The 6hφ level of LiH³⁺ at R = 5 bohr

An electron in ℝ³ has H = −½Δ − 3/r_A − 1/r_B in atomic units, with A and B fixed 5 apart. In ξ = (r_A+r_B)/5 and η = (r_B−r_A)/5, 6hφ has axial angular momentum m = 3, no node in ξ and 2 nodes in η. We enclose the 6hφ eigenvalue E.

Bounds are rounded outwards (lower ones down, upper ones up). Gaps and percentages come from the printed numbers, unless stated otherwise.

At R = 0 the level is the 6h state of charge 4, at −2/9. 4fφ, 5gφ and 6hφ never cross, so at large R they end at −9/32 (n = 4 on A), −9/50 (n = 5 on A) and −1/8 (n = 6 on A), 6hφ with parabolic numbers n₁ = 0, n₂ = 2. The united-atom series −2/9 − (2/57915)R² estimates −0.22309, without proof.

With E = −(2/25)p², 2r_Ar_B(H−E) splits into
X = −∂(ξ²−1)∂ + 9/(ξ²−1) + p²(ξ²−1) − 20ξ on ξ > 1 and Y = −∂(1−η²)∂ + 9/(1−η²) + p²(1−η²) − 10η on |η| < 1.
Let α be X's lowest eigenvalue, and β Y's third. Both grow with p, and they cancel at the p of 6hφ. So any p and λ with α ≥ λ ≥ −β prove E ≥ −(2/25)p², and the reverse inequalities prove the reverse.

For a lower bound take p = 1.675 and λ = −31.7, and put ν = 20/2p = 400/67 and x = 3.35(ξ−1). Expand in Laguerre functions, f = x^(3/2) e^(−x/2) Σ cₖLₖ⁽³⁾(x), whose squared norms go as the binomials C(k+3,3). X is the diagonal 6.7(k+2) − ν(ν−1) − 20, plus D†D with D = x d/dx + x/2 − 333/67, minus 15.075/(x+6.7). D†D is a sum of squares that link neighbouring k. The last term is −9/4 plus more squares, since f²x/(x+6.7) is the minimum of (f−d)² + xd²/6.7 over a second series d with coefficients dₖ. Dropping the squares that reach k ≥ 3 can only lower X + 31.7. It leaves a diagonal tail ≥ 13.2 and this form, exact in the proof and rounded here:
−6.823c₀² − 0.4901c₁² + 65.77c₂² + (3.470c₀ + 4c₁)² + 4(2.470c₁ + 5c₂)² + 2.25(c₀ − d₀)² + 9(c₁ − d₁)² + 22.5(c₂ − d₂)² + 1.343(d₀ − d₁)² + 6.716(d₁ − d₂)².
Gaussian elimination, here and below on the exact form, gives the pivots 3.59 (d₀), 6.06 (c₀), 16.4 (d₁), 14.1 (c₁), 25.9 (d₂), 9.05 (c₂). Each negative one counts an eigenvalue under λ, and with no negative pivot, α ≥ −31.7.

On series Σ (2l+1)uₗPₗ⁽³⁾(η) of associated Legendre functions, Y − 31.7 has the form Σ C(l+3,6)[(2l+1)(l²+l−41.7)uₗ² + 10(l+4)(uₗ−uₗ₊₁)² + 2.805625(l+4)(l+5)(uₗ−uₗ₊₂)²/(2l+3)]. Dropping the squares that reach l ≥ 9 leaves a tail ≥ 48.3 and this symmetric 6×6 band matrix:
l | diagonal | to l+1 | to l+2 | pivot
3 | −120.4 | −70 | −17.46 | −120
4 | −608.6 | −560 | −128.5 | −568
5 | 37.72 | −2520 | −543.9 | 573
6 | 13104 | −8400 | −1728 | 3113
7 | 77089 | −23100 | – | 39961
8 | 262804 | – | – | 240760
With 2 negative pivots, β ≥ 31.7 and E ≥ −(2/25)(1.675)² ≥ −0.2245.

For an upper bound keep every square, but set the coefficients with k ≥ 3 or l ≥ 9 to zero, which can only raise α and β. At p = 1.66, λ = −32 and ν = 500/83, X + 32 gives
−7.236c₀² − 2.383c₁² + 60.44c₂² + (3.524c₀ + 4c₁)² + 4(2.524c₁ + 5c₂)² + 10(1.524c₂)² + 2.25(c₀ − d₀)² + 9(c₁ − d₁)² + 22.5(c₂ − d₂)² + 1.355(d₀ − d₁)² + 6.777(d₁ − d₂)² + 20.33d₂²,
which is about −1.7 at (d₀, c₀, d₁, c₁, d₂, c₂) = (5, 9, −2, −4, 0, 1), so α < −32. Y − 32 gives Σ C(l+3,6)[(2l+1)(l²+l−42)uₗ² + 10(l+4)(uₗ−uₗ₊₁)² + 2.7556(l+4)(l+5)(uₗ−uₗ₊₂)²/(2l+3)]:
l | diagonal | to l+1 | to l+2 | pivot
3 | −122.9 | −70 | −17.15 | −123
4 | −629.7 | −560 | −126.3 | −590
5 | −64.69 | −2520 | −534.2 | 451
6 | 12744 | −8400 | −1697 | −25.5
7 | 80627 | −23100 | – | 5.03×10⁶
8 | 326310 | – | – | 334861
With 3 negative pivots, β < 32 and E < −0.2204.

Keeping N Laguerre and L Legendre terms, and tuning p, gives these bounds on E. The spreads are the distances between the two bounds on α, and on β, at the true p.
N | L | α spread | β spread | lower | upper | gap/(−E) | time
0 | 0 | – | – | −0.399 | none | – | 6 ms
2 | 4 | 3 | 3 | −0.251 | −0.211 | 18% | 9 ms
3 | 6 | 0.2 | 0.01 | −0.2229 | −0.2216 | 0.59% | 9 ms
4 | 6 | 0.0007 | 0.01 | −0.222282 | −0.222202 | 0.036% | 8 ms
4 | 8 | 0.0007 | 5×10⁻⁶ | −0.2222091 | −0.2222043 | 0.0022% | 10 ms
5 | 8 | 2×10⁻⁶ | 5×10⁻⁶ | −0.222206713 | −0.222206666 | 2.1×10⁻⁵% | 10 ms
6 | 10 | 4×10⁻⁸ | 6×10⁻¹⁰ | −0.22220667399 | −0.22220667374 | 1.1×10⁻⁷% | 10 ms
The first row, with no squares, solves 8p + 10/p − 100/p² = 2.25. With long cuts but one whole group of squares omitted, the bound is −0.310 without 10(1−η) (40% too low), −0.261 without D†D (17% too low), −0.236 without p²(1−η²) (6.2% too low) and −0.2300 without the differences of the dₖ (3.5% too low). The estimate −0.22309 was 0.40% too low.

Uncertified, the eigenfunctions of X and Y for 6hφ have ⟨ξ⟩ = 3.441, ⟨ξ²⟩ = 12.76, ⟨η⟩ = −0.009 and ⟨η²⟩ = 0.340. So ⟨1/r_A⟩ = (2/5)(3.441 − 0.009)/(12.76 − 0.340) = 0.111, ⟨1/r_B⟩ = (2/5)(3.441 + 0.009)/(12.76 − 0.340) = 0.111. Their unrounded values give ⟨−½Δ⟩ = 0.221 and, by the virial theorem, dE/dR = 0.00033.

Changing the number of ξ nodes from 0, cuts that reach a gap of 0.01% before rounding give:
level | ξ, η nodes | p | N | L | E
6hφ | 0, 2 | 1.7 | 4 | 7 | [−0.22222, −0.22220]
7hφ | 1, 2 | 1.4 | 5 | 7 | [−0.16316, −0.16314]
8hφ | 2, 2 | 1.2 | 8 | 7 | [−0.12489, −0.12488]
9hφ | 3, 2 | 1.1 | 13 | 6 | [−0.098671, −0.098663]
10hφ | 4, 2 | 1.0 | 19 | 6 | [−0.079920, −0.079915]
Written as −16/(2(n−δ)²), their midpoints have the quantum defects δ ≈ −0.0002, −0.002, −0.004, −0.004 and −0.005.